A one-dimensional mixture of two Bose gases and two Fermi gases with contact repulsion

Spinless particles fill an infinite line, with ħ = 1, total density 1 and pair potentials λc δ(x − x′). We bound the ground-state energy per particle, E, at λ = 0.05, 0.1, 0.5 and 10.

Species | Density | Mass | c with A | c with B | c with C | c with D
A (boson) | 0.5 | 1 | 6 | 2 | 0 | 0
B (boson) | 0.1 | 1 | 2 | 5 | 3 | 0
C (fermion) | 0.3 | 2 | 0 | 3 | – | 1
D (fermion) | 0.1 | 1 | 0 | 0 | 1 | –

Bounds on E and e(γ) are rounded outwards (lower ones down, upper ones up). Gaps come from the printed numbers.

A Lieb–Liniger gas of density n, inverse mass μ and coupling g has the energy density μn³e(γ)/2, with γ = g/(μn). Here e rises from γ at weak coupling to π²/3, and is enclosed from its integral equation, at the unrounded γ. The lowest state of any symmetry is bosonic, so this is a lower bound for any set of species that share μ and g. Split H into such pieces, where the μ's of those that hold a species add to at most its 1/mass, and the g's of those that hold a pair to at most its λc. The pieces' energies add to a lower bound. Like fermions never meet, so their coupling counts as ∞.

λ | Piece | n | μ | g | γ | e(γ) ≥ | Energy
0.05 | AB | 0.6 | 0.37 | 0.1 | 0.450 | 0.3351 | 0.01339
0.05 | BC | 0.4 | 0.047 | 0.15 | 7.98 | 2.144 | 0.00322
0.05 | CD | 0.4 | 0.015 | 0.05 | 8.33 | 2.177 | 0.00104
0.05 | A | 0.5 | 0.63 | 0.2 | 0.635 | 0.4459 | 0.01756
0.05 | C | 0.3 | 0.438 | ∞ | ∞ | 3.289 | 0.01945
0.05 | D | 0.1 | 0.985 | ∞ | ∞ | 3.289 | 0.00162
So E ≥ 0.0562.
0.1 | AB | 0.6 | 0.4 | 0.2 | 0.833 | 0.5547 | 0.02396
0.1 | BC | 0.4 | 0.094 | 0.3 | 7.98 | 2.144 | 0.00645
0.1 | CD | 0.4 | 0.029 | 0.1 | 8.62 | 2.202 | 0.00204
0.1 | A | 0.5 | 0.6 | 0.4 | 1.33 | 0.7923 | 0.02971
0.1 | C | 0.3 | 0.377 | ∞ | ∞ | 3.289 | 0.01674
0.1 | D | 0.1 | 0.971 | ∞ | ∞ | 3.289 | 0.00160
So E ≥ 0.0805.
0.5 | AB | 0.6 | 0.44 | 1 | 3.79 | 1.539 | 0.0731
0.5 | BC | 0.4 | 0.38 | 1.5 | 9.87 | 2.301 | 0.0280
0.5 | CD | 0.4 | 0.119 | 0.5 | 10.5 | 2.345 | 0.0089
0.5 | A | 0.5 | 0.56 | 2 | 7.14 | 2.058 | 0.0720
0.5 | C | 0.3 | 0.001 | ∞ | ∞ | 3.289 | 0.00004
0.5 | D | 0.1 | 0.881 | ∞ | ∞ | 3.289 | 0.0014
So E ≥ 0.183.
10 | AB | 0.6 | 1 | 20 | 33.3 | 2.929 | 0.3163
10 | CD | 0.4 | 0.5 | 10 | 50.0 | 3.042 | 0.0487
10 | D | 0.1 | 0.5 | ∞ | ∞ | 3.289 | 0.0008
So E ≥ 0.365. Unused coupling: AA 40, BB 30, BC 30.

From above, a group of species shares one Lieb–Liniger wavefunction, with μ averaged over its particles and g over its pairs. Groups that overlap are independent, and add the mean field λc n n′ for each two of their species. Separate domains divide the line; n is then the density inside one, and its energy is weighted by its share.

λ | Group | Domain (share) | n | μ | g | γ | e(γ) ≤ | Energy
0.05 | A | 1 (1) | 0.5 | 1 | 0.3 | 0.600 | 0.4259 | 0.02662
0.05 | B | 1 (1) | 0.1 | 1 | 0.25 | 2.50 | 1.212 | 0.00061
0.05 | C | 1 (1) | 0.3 | 0.5 | ∞ | ∞ | 3.290 | 0.02221
0.05 | D | 1 (1) | 0.1 | 1 | ∞ | ∞ | 3.290 | 0.00165
Mean field adds 0.01100, so E ≤ 0.0621.
0.1 | A | 1 (1) | 0.5 | 1 | 0.6 | 1.20 | 0.7334 | 0.04584
0.1 | B | 1 (1) | 0.1 | 1 | 0.5 | 5.00 | 1.769 | 0.00088
0.1 | C | 1 (1) | 0.3 | 0.5 | ∞ | ∞ | 3.290 | 0.02221
0.1 | D | 1 (1) | 0.1 | 1 | ∞ | ∞ | 3.290 | 0.00165
Mean field adds 0.02200, so E ≤ 0.0926.
0.5 | A | 1 (0.86) | 25/43 | 1 | 3 | 5.16 | 1.7950 | 0.15169
0.5 | C | 1 (0.86) | 15/43 | 0.5 | ∞ | ∞ | 3.2899 | 0.03003
0.5 | D | 1 (0.86) | 5/43 | 1 | ∞ | ∞ | 3.2899 | 0.00222
0.5 | B | 2 (0.14) | 5/7 | 1 | 2.5 | 3.50 | 1.4754 | 0.03764
Mean field adds 0.01744, so E ≤ 0.240.
10 | A | 1 (0.8) | 0.625 | 1 | 60 | 96.0 | 3.158 | 0.3084
10 | C | 1 (0.8) | 0.375 | 0.5 | ∞ | ∞ | 3.290 | 0.0347
10 | B | 2 (0.2) | 0.5 | 1 | 50 | 100 | 3.163 | 0.0395
10 | D | 2 (0.2) | 0.5 | 1 | ∞ | ∞ | 3.290 | 0.0411
So E ≤ 0.424.

Method | λ = 0.05 | λ = 0.1 | λ = 0.5 | λ = 10
E ≥, pieces of one species (0.03 s per λ) | 0.0510 | 0.0705 | 0.145 | 0.224
E ≥, pieces of up to two species (0.06 s) | 0.0562 | 0.0805 | 0.183 | 0.365
E ≥, pieces of up to three species (0.06 s) | 0.0562 | 0.0805 | 0.183 | 0.365
E ≥, pieces of up to four species (0.06 s) | 0.0562 | 0.0805 | 0.183 | 0.365
E ≤, all independent | 0.0621 | 0.0926 | 0.256 | 2.425
E ≤, one group | 1.3982 | 1.3982 | 1.399 | 1.399
E ≤, all apart | 0.2752 | 0.3761 | 0.762 | 1.305
E ≤, best grouping | 0.0621 | 0.0926 | 0.240 | 0.424
best gap/upper bound | 9.5% | 13% | 24% | 14%